Gap of a frustration-free condensate with 6 modes

N bosons with annihilators a, b, c, d, e, f have the Hamiltonian H/N, where H = B₁†B₁ + 2B₂†B₂ + B₃†B₃ + 3B₄†B₄ + 3B₅†B₅ + B₆†B₆ and
B₁ = ac − 2b²
B₂ = ae − 4bd
B₃ = af − 2d²
B₄ = be − 2cd
B₅ = 2bf − de
B₆ = 4cf − e²
Bound the least nonzero level Δ as N → ∞.

All bounds are rounded outwards (lower ones down, upper ones up). The percentage width comes from the printed bounds.

H is a sum of positive terms hᵢⱼ, one for each pair of particles. On monomials in the creation operators it acts by differentiation, and is an integer matrix. It conserves n(b) + 2n(c) + n(e) and n(b) + 2n(c) − n(d) − 2n(f). Two particles: H = [[1,−4], [−2,8]] on ac,b²; H = [[2,−8], [−8,32]] on ae,bd; H = [[1,−4], [−2,8]] on af,d²; H = [[3,−6], [−6,12]] on be,cd; H = [[12,−6], [−6,3]] on bf,de; H = [[16,−8], [−4,2]] on cf,e²; and H = 0 on any other pair. So a pair term has norm 34.

Upper bounds. A condensate φ on which every B vanishes has zero energy. Move one boson to an eigenvector of the weighted sum of ∇B∇Bᵀ/|φ|². That state is an eigenstate of H/N up to an error of order 1/√N, so each nonzero eigenvalue x is at least Δ. A search for condensates with low x gave these examples. By amplitudes a:b:c:d:e:f,
1:0:0:0:0:0 has [[0,0,0,0,0,0], [0,0,0,0,0,0], [0,0,1,0,0,0], [0,0,0,0,0,0], [0,0,0,0,2,0], [0,0,0,0,0,1]], x³(x − 1)²(x − 2) = 0, so Δ ≤ 1.
0:0:1:0:0:0 has [[1,0,0,0,0,0], [0,0,0,0,0,0], [0,0,0,0,0,0], [0,0,0,12,0,0], [0,0,0,0,0,0], [0,0,0,0,0,16]], x³(x − 1)(x − 12)(x − 16) = 0, so Δ ≤ 1.
0:0:0:0:0:1 has [[1,0,0,0,0,0], [0,12,0,0,0,0], [0,0,16,0,0,0], [0,0,0,0,0,0], [0,0,0,0,0,0], [0,0,0,0,0,0]], x³(x − 1)(x − 12)(x − 16) = 0, so Δ ≤ 1.
32:4:1:0:0:0 has [[1,−16,32,0,0,0], [−16,256,−512,0,0,0], [32,−512,1024,0,0,0], [0,0,0,524,−1048,0], [0,0,0,−1048,2096,0], [0,0,0,0,0,1232]]/1041, x³(1041x − 1232)(347x − 427)(1041x − 2620) = 0, so Δ ≤ 1.184.
32:0:0:4:0:1 has [[1,0,0,−16,0,32], [0,524,0,0,−1048,0], [0,0,1232,0,0,0], [−16,0,0,256,0,−512], [0,−1048,0,0,2096,0], [32,0,0,−512,0,1024]]/1041, x³(1041x − 1232)(347x − 427)(1041x − 2620) = 0, so Δ ≤ 1.184.
0:0:1:0:12:36 has [[1585,0,0,0,0,0], [0,15984,0,−2664,0,0], [0,0,20736,0,−3456,576], [0,−2664,0,444,0,0], [0,0,−3456,0,576,−96], [0,0,576,0,−96,16]]/1441, x³(1441x − 1585)(1441x − 16428)(1441x − 21328) = 0, so Δ ≤ 1.100.

Lower bounds. H² sums products of pair terms that coincide (≥ 0), share one particle (T) or are disjoint (R ≥ 0). If T + tR ≥ κH for n particles and some fixed t, averaging over the n-subsets of N particles gives T + tR(n − 3)/(N − 3) ≥ κH(N − 2)/(n − 2). For large N the left side is at most H², so Δ ≥ κ/(n − 2). For n = 3, κ is the least generalized eigenvalue away from the zero mode. On the classes of connected states on which H acts, leaving out repeated spectra:
a²c,ab²: H = [[2,−4], [−4,8]], T = [[2,−4], [−4,8]], κ = 1
a²e,abd: H = [[4,−8], [−16,32]], T = [[8,−16], [−32,64]], κ = 2
abc,b³: H = [[1,−12], [−2,24]], T = [[16,−192], [−32,384]], κ = 16
abe,acd,b²d: H = [[5,−6,−16], [−6,13,−4], [−8,−2,72]], T = [[76,14,−664], [14,24,−208], [−332,−104,3072]], 29κ² − 1276κ + 1628 = 0, κ = 1.315
ace,b²e,bcd: H = [[3,−4,−8], [−2,14,−6], [−8,−12,44]], T = [[4,64,−80], [32,114,−242], [−80,−484,804]], 17κ² − 327κ − 796 = 0, κ = −2.186
acf,ae²,b²f,bde,cd²: H = [[18,−8,−4,0,−4], [−4,6,0,−8,0], [−2,0,32,−6,0], [0,−16,−12,38,−12], [−2,0,0,−6,32]], T = [[66,−48,−164,112,−164], [−24,24,112,−80,112], [−82,112,672,−330,80], [112,−160,−660,538,−660], [−82,112,80,−330,672]], (2κ − 37)(73κ³ − 2196κ² + 1255κ + 6660) = 0, κ = −1.450
bce,c²d: H = [[3,−12], [−6,24]], T = [[36,−144], [−72,288]], κ = 12
bcf,be²,cde: H = [[28,−8,−6], [−4,8,−6], [−6,−12,15]], T = [[384,−72,−120], [−36,42,−24], [−120,−48,108]], 8κ² − 153κ + 564 = 0, κ = 4.986
cef,e³: H = [[16,−24], [−4,6]], T = [[64,−96], [−16,24]], κ = 4
That proves nothing.
For n = 4, t = 1, κ is the least generalized eigenvalue away from the zero mode. On the worst classes of connected states on which H acts, leaving out repeated spectra:
a²ce,ab²e,abcd,b³d: H = [[6,−4,−8,0], [−4,16,−6,−24], [−16,−12,45,−12], [0,−8,−2,120]], T + R = [[26,44,−112,192], [44,306,−196,−2376], [−224,−392,972,−1584], [64,−792,−264,11136]], 88κ³ − 10235κ² + 190897κ − 10108 = 0, κ = 0.05310
ac²e,b²ce,bc²d: H = [[4,−4,−8], [−4,14,−12], [−8,−12,56]], T + R = [[10,60,−160], [60,194,−628], [−160,−628,1896]], 10κ² − 349κ − 415 = 0, κ = −1.151
ac²f,ace²,b²cf,b²e²,bcde,c²d²: H = [[35,−8,−4,0,0,−4], [−8,7,0,−4,−8,0], [−4,0,48,−8,−6,0], [0,−2,−4,22,−6,0], [0,−16,−12,−24,50,−24], [−2,0,0,0,−6,56]], T + R = [[710,−192,−296,64,112,−328], [−192,68,144,112,−160,224], [−296,144,1704,−272,−450,160], [32,56,−136,380,−302,144], [224,−320,−900,−1208,1630,−2184], [−164,112,80,144,−546,2496]], κ = −1.811
acef,ae³,b²ef,bcdf,bde²,cd²e: H = [[20,−24,−4,−8,0,−4], [−4,12,0,0,−8,0], [−2,0,38,−6,−12,0], [−8,0,−12,72,−8,−12], [0,−24,−12,−4,46,−12], [−2,0,0,−6,−12,38]], T + R = [[202,−336,−100,−416,352,−100], [−56,120,112,64,−192,112], [−50,336,1146,−506,−780,224], [−416,384,−1012,3688,−512,−1012], [176,−576,−780,−256,1324,−780], [−50,336,224,−506,−780,1146]], (19κ − 461)(418κ⁴ − 41763κ³ + 1124863κ² − 4688688κ − 4668804) = 0, κ = −0.8267
That proves nothing.

Lower bounds on Δ as n grows. Knabe's version uses only the n-particle gap ε and the pair term's norm, and the other columns are κ/(n − 2):
n | largest matrix | gap ε of H ≥ | Knabe (ε − 34)/(n − 2) | t = 0 | t = 1 | t = 100 | seconds
3 | 5 | 10 | none | fails (≈ −2.2) | fails (≈ −2.2) | fails (≈ −2.2) | 0.05
4 | 6 | 11 | none | fails (≈ −1.2) | fails (≈ −0.91) | fails (≈ −0.58) | 0.08
5 | 9 | 12 | none | fails (≈ −0.70) | fails (≈ −0.34) | 0.0189 | 0.2
7 | 18 | 14 | none | fails (≈ −0.12) | 0.201 | 0.380 | 0.7
10 | 40 | 17 | none | 0.314 | 0.564 | 0.677 | 2

So 0.677 ≤ Δ ≤ 1, a width of 32% of the upper bound. A worst state (uncertified) at n = 10, t = 100 has mean composition 5:10:56:<1:29:<1%, against 0:0:100:0:0:0% for the nearest tied best condensate above.